The best shape of cluster for the infinite-U Hubbard model on the Laves graph at n = 1/2

Spin-½ electrons move on an infinite three-dimensional lattice with sites A, B, C and D in each cell, and the operators c are projected so that no site is doubly occupied. Each cell's bonds, with the far end's cell offset in brackets, are A–B, A–C, A–D, B–C(1,0,0), C–D(0,1,0), D–B(0,0,1). Each site has three bonds.

  H = −Σ_bonds t T_ij,

with T_ij = Σ_σ (c†_iσ c_jσ + h.c.) and n_i = n_i↑ + n_i↓. Here t = 1. There are n = 1/2 electrons per site, or 2 per cell, and e is the ground-state energy per site.

Which of these clusters of seven sites gives the highest lower bound on e? Sites are named by position, so B100 is site B of cell (1,0,0).
  (a) A001 B001 C001 D010 A011 B011 D011
  (b) A000 B000 C000 D000 B001 C101 D111
  (c) A000 B000 C000 D000 B001 D010 B011
  (d) A000 B000 C000 D000 A001 B001 C101
  (e) A000 B000 A100 C100 A110 D110 B111
  (f) A000 B000 C000 D000 B001 D010 C100

Bounds are rounded outwards (lower ones down, upper ones up). Gaps come from the printed numbers.

Averaging a ground state over the lattice's symmetries keeps its energy and gives equivalent terms equal means. All sites are equivalent. So if a cluster operator h has the same total coefficient, for each type of term, as one cell of H − μ Σ n_i, then 4e − 2μ = ⟨h⟩, which is at least the lowest level λ of h over all sectors of particle number and Sᶻ. Each bound has its own best μ, and a cluster's means refer to a mixture of the lowest states of h with the right density. A cell has six bonds, so with the sites numbered as listed, equal weights are:
cluster | bonds | shape | weight of a bond | of a site
(a) | 12 13 37 46 56 57 | path | 1 | 4/7
(b) | 12 13 14 45 56 67 | tree | 1 | 4/7
(c) | 12 13 14 36 45 67 | tree | 1 | 4/7
(d) | 12 13 14 46 56 67 | tree | 1 | 4/7
(e) | 12 24 34 46 56 67 | tree | 1 | 4/7
(f) | 12 13 14 27 36 45 | tree | 1 | 4/7

Upper bounds come from trial states. Uncorrelated sites, filled at random, have energy 0. A Fermi sea with one fixed spin direction on each site (a net spin of 0.25 per site) gives e ≤ −0.7692. Separate rods holding 5/6 of the bonds, in matrix-product states of bond dimension 50, give e ≤ −0.7005. A gap is the distance from a lower bound to −0.7692, relative to the energy 0.7692 gained over the uncorrelated sites.

Each bound is at its best μ. N lists the particle numbers in one optimal mixture, with uncertified probabilities.
cluster | equal weights | optimized weights | gap | N | seconds
(a) | −1.0069 | −0.9800 | 27% | 3 (0.50), 4 (0.50) | 0.2
(b) | −0.9804 | −0.9493 | 23% | 3 (0.50), 4 (0.50) | 0.3
(c) | −0.9926 | −0.9367 | 22% | 3 (0.50), 4 (0.50) | 0.4
(d) | −0.9365 | −0.9263 | 20% | 3 (0.50), 4 (0.50) | 0.2
(e) | −0.9693 | −0.9037 | 17% | 3 (0.50), 4 (0.50) | 0.3
(f) | −1.0018 | −0.9228 | 20% | 3 (0.50), 4 (0.50) | 0.2

Cluster (e) is best after optimization, while with equal weights (d) is best. Reweighting helps (f) most, by 0.0790.

The weights of (a), at μ = 0, round to
  h = −0.88(T_12 + T_46)/2 − 2.12(T_13 + T_56)/2 − 3(T_37 + T_57)/2.
With 0, 1, 2, … electrons the lowest levels are about 0.00, −2.38, −3.53, −3.920, −3.920, −3.53, −2.38, 0.00. The proved minimum gives e ≥ −3.9197/4 ≥ −0.9800.

The weights of (f), at μ = −0.04, round to
  h = −4.9(T_12 + T_13 + T_14)/3 − 1.1(T_27 + T_36 + T_45)/3 + 0.02 n_1 + 0.07(n_2 + n_3 + n_4)/3 + 0.07(n_5 + n_6 + n_7)/3.
The levels are about 0.00, −2.83, −3.47, −3.613, −3.610, −3.40, −2.71, 0.16. The proved minimum gives e ≥ [−3.6126 − 0.04 × 2]/4 ≥ −0.9232. A separate certificate, not shown, has less rounded coefficients, and its own minimum over all particle numbers gives −0.9228.

For (e), at μ = −0.02, h is the sum over rows of the coefficient times the average of the operators.
operators | equal share | mean at equal shares (uncertified) | optimized coefficient, rounded
T_ij, total −6:
  T_12 | 1/6 | 0.90 | −0.16
  T_24 | 1/6 | 0.43 | −1.13
  T_34 | 1/6 | 0.79 | −1.02
  T_46 | 1/6 | 0.42 | −1.87
  T_56, T_67 | 1/3 | 0.67 | −1.82
n_i, total 0.08:
  n_1 | 1/7 | 0.50 | 0
  n_2 | 1/7 | 0.50 | 0.01
  n_3 | 1/7 | 0.50 | −0.01
  n_4 | 1/7 | 0.50 | 0.03
  n_5, n_7 | 2/7 | 0.50 | 0.01
  n_6 | 1/7 | 0.50 | 0.04
The levels are about 0.00, −2.60, −3.45, −3.574, −3.576, −3.44, −2.58, 0.08. The proved minimum gives e ≥ [−3.5759 − 0.02 × 2]/4 ≥ −0.9040. A separate certificate with less rounded coefficients gives −0.9037. Equal weights let ⟨T_12⟩ exceed ⟨T_46⟩ by 0.48, and the optimum brings both to about 0.60.

Two shapes can share H, each adding its own λ. Pairing (e) with (a), (b), (c), (d) or (f) gains nothing at this precision.

Result: −0.9037 ≤ e ≤ −0.7692, a gap of 17%. The lower bound comes from the separate certificate for cluster (e).